Heat-bath dynamics of sequences of 5 letters with forbidden neighbours

Each site of an infinite chain holds one of a, b, c, d, e. There may be no string bd, be, cc, db, dd, eb or ee. All allowed configurations have equal weight. At rate 1 each site is redrawn given all the others. Bound the generator's gap Δ in equilibrium.

All bounds are rounded outwards (lower ones down, upper ones up). The percentage width comes from the printed bounds, as does the percentage after “at least”, which is rounded down.

Minus the generator is H = Σhᵢ, with projectors hᵢ = 1 − (conditional average over site i). In each context, with a dot for that site, the odds of a:b:c:d:e are
1:1:1:1:1 in a·a
1:1:1:0:0 in a·b b·a b·b
1:1:0:1:1 in a·c c·a c·c
1:0:1:0:1 in a·d d·a d·d
1:0:1:1:0 in a·e e·a e·e
1:1:0:0:0 in b·c c·b
1:0:1:0:0 in b·d b·e d·b d·e e·b e·d
1:0:0:0:1 in c·d d·c
1:0:0:1:0 in c·e e·c
The moves connect all fillings of 2 or more sites, so only constants are invariant.

Path coupling gives Δ ≥ κ if a one-site difference between two copies always heals faster, by κ, than it spreads. The same update rule extends to forbidden configurations, so the copies may pass through those. The difference heals at rate 1, and spreads at the total variation by which it shifts a neighbour's law. When the site beyond is a, b, c, d, e, that is:
difference | either side | worst total
a/b | 2/5, 0, 1/2, 1/3, 1/3 | 1
a/c | 1/5, 1/3, 0, 1/3, 1/3 | 2/3
a/d | 2/5, 1/3, 1/2, 0, 1/3 | 1
a/e | 2/5, 1/3, 1/2, 1/3, 0 | 1
b/c | 1/2, 1/3, 1/2, 1/2, 1/2 | 1
b/d | 1/3, 1/3, 1/2, 1/3, 0 | 1
b/e | 1/3, 1/3, 1/2, 0, 1/3 | 1
c/d | 1/2, 1/2, 1/2, 1/3, 1/2 | 1
c/e | 1/2, 1/2, 1/2, 1/2, 1/3 | 1
d/e | 1/3, 0, 1/2, 1/3, 1/3 | 1
So κ = 1 − 1 = 0, which fails.

On 2 free sites (in parentheses) between fixed ones, the slowest blocks of H are
a(18 fillings, from aa)a: eigenvalues 0, (23 − √19)/30, 2/3 (×2), (23 + √19)/30, (37 − √19)/30, …
a(12 fillings, from aa)b (and 5 more with this spectrum): characteristic polynomial x(x − 1)²(x − 2)⁵(180x⁴ − 720x³ + 1037x² − 634x + 138), eigenvalues 0, 0.539, 0.838, 1 (×2), 1.16, …
a(14 fillings, from aa)c (and 1 more with this spectrum): eigenvalues 0, (6 − √6)/6 (×2), (15 − √15)/15, 1, (15 + √15)/15, …
b(10 fillings, from aa)c (and 5 more with this spectrum): characteristic polynomial x(x − 1)³(x − 2)⁴(6x² − 12x + 5), eigenvalues 0, (6 − √6)/6, 1 (×3), (6 + √6)/6, 2 (×4)
b(aa,ac,ae,ba,bc,ca,ce)d (and 5 more with this spectrum): [[8,−2,−2,−2,0,−2,0], [−2,7,−2,0,−3,0,0], [−2,−2,7,0,0,0,−3], [−2,0,0,7,−3,−2,0], [0,−3,0,−3,6,0,0], [−2,0,0,−2,0,7,−3], [0,0,−3,0,0,−3,6]]/6, eigenvalues 0, 1/2, 5/6, 7/6, 3/2, …
c(10 fillings, from aa)c: eigenvalues 0, 1/2 (×2), 3/4, 5/4, 3/2 (×2), …

The transfer matrix on a, b, c, d, e is [[1,1,1,1,1], [1,1,1,0,0], [1,1,0,1,1], [1,0,1,0,1], [1,0,1,1,0]]. From (x + 1)(x − 1)(x³ − 2x² − 6x − 2) = 0 its top eigenvalue is 3.745, with eigenvector (1, 0.6519, 0.7892, 0.6519, 0.6519). Unrounded, these give P(a) = 0.345, P(b) = 0.147, P(c) = 0.215, P(d) = 0.147, P(e) = 0.147, which add up to 1 before rounding.

Upper bounds. A test function Σₓe^(ikx)uₓ gives Δ ≤ f/S, its Dirichlet form over its variance, per site. Below, [w] is 1 where the string w occurs and 0 elsewhere. For u = [c] at k = π, f sums probability × rate × |change|² over one direction of each move that contributes: a(c→a)a 0.02461 × 1/5 × 1; a(c→a)b 0.01604 × 1/3 × 1; a(c→a)d 0.01604 × 1/3 × 1; a(c→a)e 0.01604 × 1/3 × 1; a(c→b)a 0.02461 × 1/5 × 1; a(c→b)b 0.01604 × 1/3 × 1; a(d→c)a 0.02461 × 1/5 × 1; a(d→c)e 0.01604 × 1/3 × 1; a(e→c)a 0.02461 × 1/5 × 1; a(e→c)d 0.01604 × 1/3 × 1; b(c→a)a 0.01604 × 1/3 × 1; b(c→a)b 0.01046 × 1/3 × 1; b(c→a)d 0.01046 × 1/2 × 1; b(c→a)e 0.01046 × 1/2 × 1; b(c→b)a 0.01604 × 1/3 × 1; b(c→b)b 0.01046 × 1/3 × 1; d(c→a)a 0.01604 × 1/3 × 1; d(c→a)b 0.01046 × 1/2 × 1; d(c→a)d 0.01046 × 1/3 × 1; d(c→a)e 0.01046 × 1/2 × 1; d(e→c)a 0.01604 × 1/3 × 1; d(e→c)d 0.01046 × 1/3 × 1; e(c→a)a 0.01604 × 1/3 × 1; e(c→a)b 0.01046 × 1/2 × 1; e(c→a)d 0.01046 × 1/2 × 1; e(c→a)e 0.01046 × 1/3 × 1; e(d→c)a 0.01604 × 1/3 × 1; e(d→c)e 0.01046 × 1/3 × 1. S is the Fourier sum of the covariances at all distances, and both come from unrounded values. The best few distinct bounds from each length of string, with k the best multiple of π/2 or π/3 for each u:
u | mean | covariance at distance 0, 1, … | k | S | f | Δ ≤
[c] | 0.215 | 0.169, −0.0462, 0.0151 | π | 0.3078 | 0.1361 | 0.443
[b] − [c] | −0.0683 | 0.357, −0.0603, 0.0374 | π | 0.5834 | 0.2757 | 0.473
[c] − [d] | 0.0683 | 0.357, −0.0995, 0.0374 | π | 0.6677 | 0.2757 | 0.413
[d] − [e] | 0 | 0.293, −0.0783, 0.0209 | π | 0.5070 | 0.2396 | 0.473
[bb] | 0.0392 | 0.0376, 0.00892, 0.00126 | 0 | 0.0597 | 0.0619 | 1.04
[de] | 0.0392 | 0.0376, −0.00153, 0.00126 | π | 0.0434 | 0.0480 | 1.11
Optimizing u on 2, 3, 4 sites (13, 50, 186 parameters, 0.2 s) gives Δ ≤ 0.346, 0.336, 0.336 at k = π.

Lower bounds. Let εₘ be the least nonzero level of m consecutive terms with the worst fixed boundary. Terms more than 1 apart commute, so their products are ≥ 0, and ‖h‖ ≤ 1. Squaring the block and adding its translates, as Knabe did, then gives Δ ≥ (mεₘ − 1)/(m − 1). Gosset and Mozgunov's weights j(m + 1 − j) on the terms give (25/21)(ε₄ − 1/5) at m = 4. More flexibly, a semidefinite program makes Σᵢⱼhᵢhⱼ/(m − |i − j|) − γΣhᵢ/m + Y⊗1 − 1⊗Y ≥ 0 on the block, where Y acts on the excited states of m − 1 terms, within each class of strings that they connect. Over all translates Y cancels and only distant products are missing, so H² ≥ γH and Δ ≥ γ.
m | largest matrix | εₘ ≥ | that boundary | Knabe | Gosset–Mozgunov | unknowns in Y | γ | seconds
2 | 18 | 1/2 | b…d | none | none | 67 | 0.149 | 0.2
3 | 68 | 0.4445 | b…b | 0.166 | 0.200 | 1256 | 0.323 | 2
4 | 254 | 0.4174 | b…d | 0.2232 | 0.258 | – | not run | 0.3

What mattered at m = 3. Each version of that inequality is limited by a worst block state (uncertified), whose products at distance 0, 1, … add up to about the best γ, in units of its energy. With Y = 0 it has 24, 52, 24% of its energy on successive terms (averaged over degenerate states), whereas Y forces equal shares.
version | % of its energy in the leading contexts | products by distance | γ
Y = 0 | a·a: 19, a·c: 8, c·a: 8, b·b: 8, the rest: 57 | 1.000, −0.838, 0.025 | 0.187
no products beyond distance 1 | a·a: 24, a·c: 7, c·a: 7, c·c: 6, the rest: 56 | 1.000, −0.811 | 0.189
full | a·a: 20, a·b: 7, a·d: 7, a·e: 7, the rest: 59 | 1.000, −0.698, 0.021 | 0.323

So 0.323 ≤ Δ ≤ 0.336, a width of 3.9% of the upper bound. The level ε₄ exceeds Δ by at least 24%.